Three proposed lower bounds for 7 electrons (5 up, 2 down) in a 3D trap

In the 3D continuum and in oscillator units, 7 electrons (5 up, 2 down) have H = Σ (pᵢ² + rᵢ²)/2 + Σ 3/(2rᵢⱼ), with 21 pairs. E is the lowest energy.
Test these claims.
(a) Use 1/r ≥ 3/(2·2.8) − r²/(2·2.8³). An antisymmetric state of 7 fermions needs 9 quanta, so E ≥ 3/2 + 18·√(1 − 10.5/2.8³) + 47.25/2.8.
(b) Keep 0.5 of the trap with the kinetic energy, which scales the energy without repulsion, 33/2, and 0.5 with the repulsion, for a classical minimum: E ≥ (33/2)·√0.5 + 0.5^(1/3)·47.25/10.5^(1/3).
(c) The ground state without repulsion, at 33/2, has a mean rᵢⱼ² of 5. By Jensen's inequality E ≥ 33/2 + 31.5/√5.

Final and intermediate bounds are rounded outwards (lower ones down, upper ones up) unless marked otherwise, with their coefficients rounded in the safe direction. Gaps come from the printed bounds.

1. A determinant. Fill the unit oscillator's orbitals, labelled by Cartesian quanta: (0,0,0) (1,0,0) (0,1,0) (0,0,1) (1,0,1) for spin up; (0,0,0) (0,1,0) for spin down. The pair distribution follows from the form factors ⟨a|e^(ik·r)|b⟩, quoted without e^(−x/2), where x = k²/2. Each mode contributes the Laguerre polynomial Lₙ(y) on the diagonal, and the squared modulus (m!/n!)y^(n−m)[Lₘ^(n−m)(y)]² between m < n quanta, with y half the square of that component of k. The squared form factors between different orbitals average to x/3 for (0,0,0)(1,0,0), (0,0,0)(0,1,0), (0,0,0)(0,0,1); x²/15 for (0,0,0)(1,0,1), (1,0,0)(0,1,0), (1,0,0)(0,0,1), (0,1,0)(0,0,1); x/3 − 2x²/15 + x³/35 for (1,0,0)(1,0,1), (0,0,1)(1,0,1); x³/105 for (0,1,0)(1,0,1).
Averaged over directions, the square of the diagonal form factors' sum is 49 − 28x + 74x²/15 − 4x³/15 + x⁴/105.
Exchange removes the sum of all squared moduli, 5 + 19x²/15 + 2x³/105 + x⁴/105 (spin up) and 2 + x²/5 (spin down).
Halving the rest, Σ⟨e^(ik·rᵢⱼ)⟩ = (21 − 14x + 26x²/15 − x³/7)e^(−x). By Fourier transformation, xʲe^(−x) adds to ⟨rˢ⟩ the Gaussian's value times (−s/2)(1 − s/2)…(j − 1 − s/2).
In Σ⟨1/rᵢⱼ⟩ the powers of x count as 1, 1/2, 3/4, 15/8 times √(2/π), which gives (21 − 7 + 1.3 − 15/56)·√(2/π) ≤ 11.994.
No particle can lose a quantum, so the centre of mass is in its ground state, and the relative motion has the oscillator energy 6 + 9 = 15, half of it kinetic.

2. The upper bound. Stretching only the relative coordinates by t gives ⟨H⟩ ≤ 3/2 + 15/(2t²) + 15t²/2 + 17.991/t. At t = 1.26, E ≤ 32.41.

3. A bound that holds. 1/r is convex in r², so 1/r ≥ 3/(2d) − r²/(2d³) for any d > 0, which leaves a solvable oscillator. The sum of rᵢⱼ² is the particle number times the sum of squared distances from the centre of mass, so only the relative modes soften, to a frequency Ω. Here Ω² = 1 − 10.5/d³ and the constant is 47.25/d. Filling shells, the relative modes give at least 15Ω. At and near the optimized d:
d = 2.4: Ω = √(1 − 10.5/2.4³) ≥ 0.4903 and E ≥ 3/2 + 15·0.4903 + 47.25/2.4 ≥ 28.54
d = 2.7: Ω = √(1 − 10.5/2.7³) ≥ 0.6830 and E ≥ 3/2 + 15·0.6830 + 47.25/2.7 ≥ 29.24
d = 3.4: Ω = √(1 − 10.5/3.4³) ≥ 0.8560 and E ≥ 3/2 + 15·0.8560 + 47.25/3.4 ≥ 28.23

4. The claims.
(a) comes to about 31.38, which the bounds here don't decide. The argument fails. The spatial function is antisymmetric only within the 5 up and the 2 down, which needs six quanta.
(b) comes to 28.79 (rounded down), and is sound. The trap is at least Σ rᵢⱼ²/14, and each of the 21 terms 0.5r²/14 + 3/(2r) is bounded by its own minimum.
(c) comes to about 30.59, which the bounds here don't decide. The argument fails. Jensen's inequality needs the mean rᵢⱼ² of the interacting state, which is free to expand.

Result: 29.24 ≤ E ≤ 32.41. Relative to the trial energy's rise above the free level, 32.41 − 33/2 = 15.91, the gaps are 19.9% (tangent) and 22.8% (claim (b)).